Barta bounds for the 6hδ level of He⁺ beside an antiproton at R = 25

An electron in ℝ³ has H = −½Δ − 2/r_A + 1/r_B in atomic units, with A and B fixed 25 apart. With ξ = (r_A+r_B)/25 and η = (r_B−r_A)/25, 6hδ is ρ²e^(2iφ)f(ξ)g(η), in cylindrical ρ and φ, where f has no node and g has 3 nodes. We enclose its energy E without any integral.

Bounds are rounded outwards (lower ones down, upper ones up). Gaps come from the printed bounds.

For E = −(2/625)p², 2r_Ar_B(H−E) acts on fg as the sum of
X = −(ξ²−1)∂² − 6ξ∂ + p²(ξ²−1) − 25ξ and Y = −(1−η²)∂² + 6η∂ + p²(1−η²) − 75η.
X's lowest eigenvalue α and Y's fourth β grow with p and cancel at 6hδ, so α + β ≥ 0 at some p proves E ≥ −(2/625)p². Barta's inequality, applied between the nodes, keeps them within the ranges of Xf/f and Yg/g for trial functions with the right numbers of nodes. These ratios have poles unless Xf and Yg vanish at the nodes.

From below, take p = 2.6, t = (ξ−1)/(ξ+1) in [0,1), and f = (ξ+1)^(1.81) e^(−2.6ξ). Then Xf/f has the term (5.2×4.81 − 25)ξ ≥ 0.012, and the rest is −14.842 − 6.896t, which runs from −14.842 at t = 0 to −21.738 at 1. Adding the ξ term's 0.012, α ≥ −21.73.
Put g = (η−0.27)(η−0.64)(η−0.87)exp(∫v dη) with v = ℓ + (η−0.27)(η−0.64)(η−0.87)(−0.2), where ℓ ≈ 5.545 − 1.197η + 0.288η² has the least degree that makes Yg vanish at 0.27, 0.64 and 0.87. Then Yg/g = 6.76 − 75η − 6.76η² − (1−η²)(29.694 − 14.207η + 8.508η² − 4.019η³ + 0.970η⁴ − 0.257η⁵ + 0.04η⁶) + 6η(5.575 − 1.390η + 0.644η² − 0.2η³) − (−47.857 − 26.574η + 5.342η² − 3.150η³ + 1.2η⁴), the last bracket coming from differentiating the factor (η−0.27)(η−0.64)(η−0.87). That is
24.923 − 0.767η + 0.747η² − 3.176η³ + 5.138η⁴ − 3.761η⁵ + 0.930η⁶ − 0.257η⁷ + 0.04η⁸,
which runs from 39.741 at η = −1 to 23.816 at 1. So β ≥ 23.81, α + β ≥ 2.08, and E ≥ −(2/625)(2.6)² ≥ −0.0217. Here and below, coefficients are shown rounded, but each step and value uses the exact ones.

From above, take p = 1.9, and f = (ξ+1)^(3.57) e^(−1.9ξ). Then Xf/f has the term (3.8×6.57 − 25)ξ ≤ −0.034, and the rest is −24.276 − 19.885t, which runs from −24.276 at t = 0 to −44.161 at 1. Adding the ξ term's −0.034, α ≤ −24.31.
Put g = (η−0.27)(η−0.64)(η−0.87)exp(∫v dη) with v = ℓ + (η−0.27)(η−0.64)(η−0.87)(−1.1), where ℓ ≈ 5.545 − 1.197η + 0.288η² has the least degree that makes Yg vanish at 0.27, 0.64 and 0.87. Then Yg/g = 3.61 − 75η − 3.61η² − (1−η²)(30.353 − 21.293η + 27.445η² − 22.703η³ + 10.010η⁴ − 4.940η⁵ + 1.21η⁶) + 6η(5.711 − 2.258η + 2.246η² − 1.1η³) − (−49.593 − 20.166η + 1.678η² − 9.558η³ + 6.6η⁴)
= 22.850 + 0.722η − 15.925η² + 24.442η³ + 4.235η⁴ − 17.762η⁵ + 8.800η⁶ − 4.940η⁷ + 1.21η⁸,
whose turning and end values are 18.709 at η = −1, 10.667 at −0.80, 22.859 at 0.02, 22.080 at 0.46, 23.657 at 0.97 and 23.631 at 1. So β ≤ 23.66, α + β ≤ −0.65, and E ≤ −(2/625)(1.9)² ≤ −0.0115.

At p = 2.6, β's floor 23.81 becomes 10.30 with the node 0.27 at 0.22, −274.72 with the node 0.27 at 0.32, −1161.34 with the node 0.64 at 0.59, −1526.16 with the node 0.64 at 0.69, −3080.10 with the node 0.87 at 0.82, −3045.89 with the node 0.87 at 0.92 and 23.85 without the coefficient −0.2. A floor can rise here because the certificate's numbers were rounded. Without (ξ+1)^(1.81), Xf/f would fall like −9.4ξ and give no bound.

Tuning p, the nodes and the polynomials in the two exponents, of the listed degrees in t and η, gives these bounds on E. It starts from a fit to the finite-difference results below. The slack is how far the floors lie under α and β at the true p.
degrees | lower | upper | gap/(−E) | slack under α, β | time
0, 3 | −0.0199 | −0.0114 | 52% | 7, 0.1 | 0.2 s
0, 4 | −0.0199 | −0.0125 | 46% | 7, 0.04 | 0.2 s
1, 5 | −0.0163 | −0.0152 | 6.8% | 0.09, 0.01 | 0.2 s
1, 6 | −0.01628 | −0.01528 | 6.2% | 0.09, 0.004 | 0.2 s
2, 7 | −0.016242 | −0.016199 | 0.27% | 0.03, 0.001 | 0.3 s
3, 9 | −0.0162255 | −0.0162181 | 0.046% | 0.001, 0.0002 | 0.4 s
4, 11 | −0.01622482 | −0.01622422 | 0.0037% | 0.0004, 4×10⁻⁵ | 0.5 s

Finite differences, uncertified, give E ≈ −0.0162245 and α = −β ≈ −23.50, with g vanishing at η ≈ 0.270, 0.639 and 0.870.